Six spin-polarized electrons on Haldane's sphere at 2l = 15 with V₁ and V₃ repulsion

N = 6 spin-polarized electrons share the 16 orbitals of one Landau level on a sphere, a finite shell with l = 15/2. That is the value 2l = 3 N − 3 of Laughlin's ν = 1/3 state. With n_m the number of pairs of angular momentum 2l − m (m odd), and Haldane's pseudopotentials V_m as coefficients,
H = n₁ + 0.5 n₃.
Bound the ground-state energy E.

Bounds are rounded outwards (lower ones down, upper ones up), and the certificate's constant down. Gaps come from the printed numbers, and the shares of the excess are rounded to sum to 100%.

The 8 numbers n_m ≥ 0 sum to 15. Spread evenly over the pair states they give 5.188, the mean energy of all 8,008 states. The occupations 1000001111000001 of the L_z orbitals give E ≤ 3.479. An unrestricted determinant (90 ms) gives E ≤ 3.231. The best vector in 338 occupation states (20 ms) gives E ≤ 2.559. Gaps to the best upper bound are given as shares of the 2.629 gained below that mean.

Minimizing ⟨H⟩ over mean n_m, under conditions that every state obeys, bounds E from below. The rank-k density multipole has the square G_k = 6 + 2 Σ R_k(m) n_m ≥ 0, where the 6j symbol in R_k(m) = 16(−1)^m{15/2 15/2 15−m; 15/2 15/2 k} makes it a polynomial in x = (15 − m)(16 − m)/127.5 − 1: R₁ = x, R₂ = (255 x² + 2 x − 85)/168.
The G_k with k ≤ 1 leave the bound at the trivial 0.
With G₁ and G₂ alone, the minimum 1.311 has n₁ ≈ 1.31, n₅ ≈ 11.41 and n₁₅ ≈ 2.28, where R₂ ≈ 0.137, −0.479, 1.000 and G₁ = G₂ = 0. Dually, with rounded multipliers, every V_m ≥ 0.3642 + 0.8743 R₁ + 0.5100 R₂, and Σ R_k n_m ≥ −3, so E ≥ 15·0.3642 − 3·1.3843 ≥ 1.310.
With G₁, …, G₅ alone, the minimum 1.450 has n₁ ≈ 1.45, n₅ ≈ 10.86, n₁₁ ≈ 1.06 and n₁₃ ≈ 1.63, where R₅ ≈ −0.443, −0.195, 0.348, −0.373 and G₁ = G₂ = G₅ = 0. Dually, again with rounded multipliers, every V_m ≥ 0.3993 + 0.8757 R₁ + 0.5452 R₂ + 0.0921 R₅, so E ≥ 15·0.3993 − 3·1.5130 ≥ 1.450.
With G₁, …, G₆ alone, the minimum 1.520 has n₁ ≈ 1.31, n₃ ≈ 0.424, n₅ ≈ 10.51, n₁₁ ≈ 1.65 and n₁₅ ≈ 1.10, where R₆ ≈ −0.309, 0.130, −0.288, −0.441, 1.000 and G₁ = G₂ = G₅ = G₆ = 0.
Each row gives the bound, and the multipole that its minimum violates most, both from unrounded n_m.
conditions | E ≥ | gap | worst multipole | time
G_k, k ≤ 1 | 0.000 | 97% | G₂ = −6.8 | <1 ms
G_k, k ≤ 2 | 1.311 | 47% | G₁₁ = −5.7 | <1 ms
G_k, k ≤ 3 | 1.311 | 47% | G₁₁ = −5.7 | <1 ms
G_k, k ≤ 4 | 1.311 | 47% | G₁₁ = −5.7 | <1 ms
G_k, k ≤ 5 | 1.450 | 42% | G₁₀ = −2.0 | <1 ms
G_k, k ≤ 6 | 1.520 | 40% | G₁₁ = −4.1 | 1 ms
G_k, k ≤ 8 | 1.520 | 40% | G₁₁ = −4.1 | 1 ms
G_k, k ≤ 10 | 1.520 | 40% | G₁₁ = −4.1 | 1 ms
G_k, k ≤ 12 | 1.631 | 35% | all ≥ 0 | 2 ms

A rounded certificate for the full linear program subtracts
0.4293 G₁ + 0.2265 G₂ + 0.0628 G₅ + 0.0349 G₆ + 0.0631 G₁₀ + 0.0627 G₁₁
from H, leaving the constant −5.27580 and pair energies ≥ 0.46044. So E ≥ 15·0.46044 − 5.27580 ≥ 1.630. The best trial state's excess of 0.929 over that sits, by unrounded values, in G₂ (39%), G₅ (22%), G₆ (13%), G₁₀ (13%), G₁₁ (10%) and n₃ (3%). The unrounded certificate, which isn't printed, proves the stronger 1.631.

For cubic O, O†O + OO† has no three-body part, so it constrains the n_m too. Its positivity for O = a†a†a† (T1: 18 blocks up to 3×3, 40 ms) gives 1.703 (gap 33%). Adding O = a†a†a (T2: 22 blocks up to 8×8, 80 ms) gives 2.391 (gap 6.4%). In all, 2.391 ≤ E ≤ 2.559, with the lower bound from the run with T2, whose own certificate isn't printed.

The mean n_m at each optimum, and the structure factor from all the unrounded n_m (uncertified):
m | x | spread evenly | linear program | + T1, T2 | best trial
1 | 0.65 | 3.63 | 1.63 | 1.57 | 1.30
3 | 0.22 | 3.13 | 0 | 1.65 | 2.51
5 | −0.14 | 2.63 | 9.64 | 6.51 | 6.29
7 | −0.44 | 2.13 | 1.18 | 1.99 | 1.49
9 | −0.67 | 1.63 | 0.39 | 1.40 | 0.93
11 | −0.84 | 1.13 | 0.96 | 1.11 | 1.02
13 | −0.95 | 0.63 | 1.06 | 0.64 | 1.07
15 | −1.00 | 0.13 | 0.14 | 0.14 | 0.39
G_k/6 for k = 1, …, 12, linear program: 0, 0, 1.29, 1.92, 0, 0, 1.48, 1.77, 0.96, 0, 0, 0.31.
+ T1, T2: 0.00, 0.17, 1.22, 1.40, 0.52, 0.43, 1.12, 1.29, 0.78, 0.33, 0.27, 0.48.
Best trial: 0.00, 0.27, 0.83, 1.72, 0.53, 0.58, 1.01, 1.23, 0.67, 0.31, 0.25, 0.54.

With the same H and other fluxes:
2l | E ≥ | E ≤
13 | 3.348 | 3.579
14 | 2.831 | 3.191
15 | 2.391 | 2.559
16 | 1.946 | 2.247
The cusp E(14) + E(16) − 2E(15) lies between −0.341 and 0.656, which leaves its sign open.